Inner projections for two charged anyons with statistics parameter 2/5 in a trap

Two anyons in a plane gain the phase exp(iπα), α = 2/5, on exchange, and their wavefunction vanishes at contact. They have H = ½(p₁² + p₂² + r₁² + r₂²) + V in oscillator units, with V = 1/r at distance r. E is the lowest level with relative angular momentum α and an unexcited centre of mass.

Bounds are rounded outwards (lower ones down, upper ones up). Gaps come from the printed numbers.

Write the state as f(r) times the free r^(2/5) exp(−r²/4). On f, H = 12/5 + K + V, and means ⟨…⟩ have the weight r^(9/5) exp(−r²/2). Here Krᵏ = k rᵏ − k(k + 4/5) rᵏ⁻², so Kr = −(9/5)/r + r and Kr² = −28/5 + 2r². Its levels are 0, 2, 4, … ⟨Krᵏ⟩ = 0 and ⟨r⟩ = μ = √2 Γ(19/10)/Γ(7/5) ≈ 1.532963 give ⟨r⁻¹⟩ = (5/9)μ, ⟨r²⟩ = 14/5, ⟨r³⟩ = (19/5)μ, ⟨r⁴⟩ = 336/25 and ⟨r⁵⟩ = (551/25)μ.

Schwarz's inequality gives V ≥ |g⟩⟨g|/⟨g²/V⟩ for any g. Choosing g = (K − ε)f makes this weaker repulsion solvable: it lifts as many of K's levels above ε as the quadratic form G = ⟨fg⟩ + ⟨g²/V⟩ has negative directions. Try f = 1 + (5/9)r, with Kf = −1/r + (5/9)r and 1/V = r:
⟨f²⟩ = ⟨1 + (10/9)r + (25/81)r²⟩ = 1 + (10/9)μ + 70/81 = 151/81 + (10/9)μ
⟨f Kf⟩ = ⟨−1/r − 5/9 + (5/9)r + (25/81)r²⟩ = −(5/9)μ − 5/9 + (5/9)μ + 70/81 = 25/81
⟨rf²⟩ = ⟨r + (10/9)r² + (25/81)r³⟩ = μ + 28/9 + (95/81)μ = 28/9 + (176/81)μ
⟨rf Kf⟩ = ⟨−1 − (5/9)r + (5/9)r² + (25/81)r³⟩ = −1 − (5/9)μ + 14/9 + (95/81)μ = 5/9 + (50/81)μ
⟨r(Kf)²⟩ = ⟨1/r − (10/9)r + (25/81)r³⟩ = (5/9)μ − (10/9)μ + (95/81)μ = (50/81)μ.
So G ≈ 1.2549 − 6.5711ε + 6.4420ε², negative from 0.254 to 0.766. Hence E − 12/5 ≥ 0.765. This f has the exact cusp, so (K + V)f = 5/9 + (5/9)r, with mean 0.76932 and variance 0.00216. Temple's bound with the free level 2 is 0.767.

At ε = 0.768, one level must be lifted:
f = 1 + 0.53r − 0.017r²
g = −0.954/r − 0.6728 + 0.12296r − 0.020944r²
⟨fg⟩ ≈ ⟨−0.954/r − 1.17842 − 0.217406r + 0.0556624r² − 0.0131906r³ + 0.000356048r⁴⟩ ≈ −2.24036
⟨g²/V⟩ ≈ ⟨0.910116/r + 1.2837 + 0.218052r − 0.125494r² + 0.0433014r³ − 0.00515055r⁴ + 0.000438651r⁵⟩ ≈ 2.23952.
G ≈ −0.00084 < 0, so E − 12/5 ≥ 0.768. Bazley's projection on 1, 2, 4, 8 and 16 of K's eigenfunctions gives 0.652, 0.714, 0.742, 0.755 and 0.7617.

Building f from the first n of 1, r, r², …, with Rayleigh–Ritz in the same, encloses E − 12/5. Gaps are relative to V's shift of this level, about 0.768.
n | lower | upper | gap | time
2 | 0.7674 | 0.7685 | 0.14% | 7 ms
3 | 0.768264 | 0.768310 | 0.0060% | 9 ms
4 | 0.7683019 | 0.7683048 | 0.00038% | 10 ms
6 | 0.768304527 | 0.768304546 | 2.5×10⁻⁶% | 20 ms
So 3.168304527 ≤ E ≤ 3.168304546.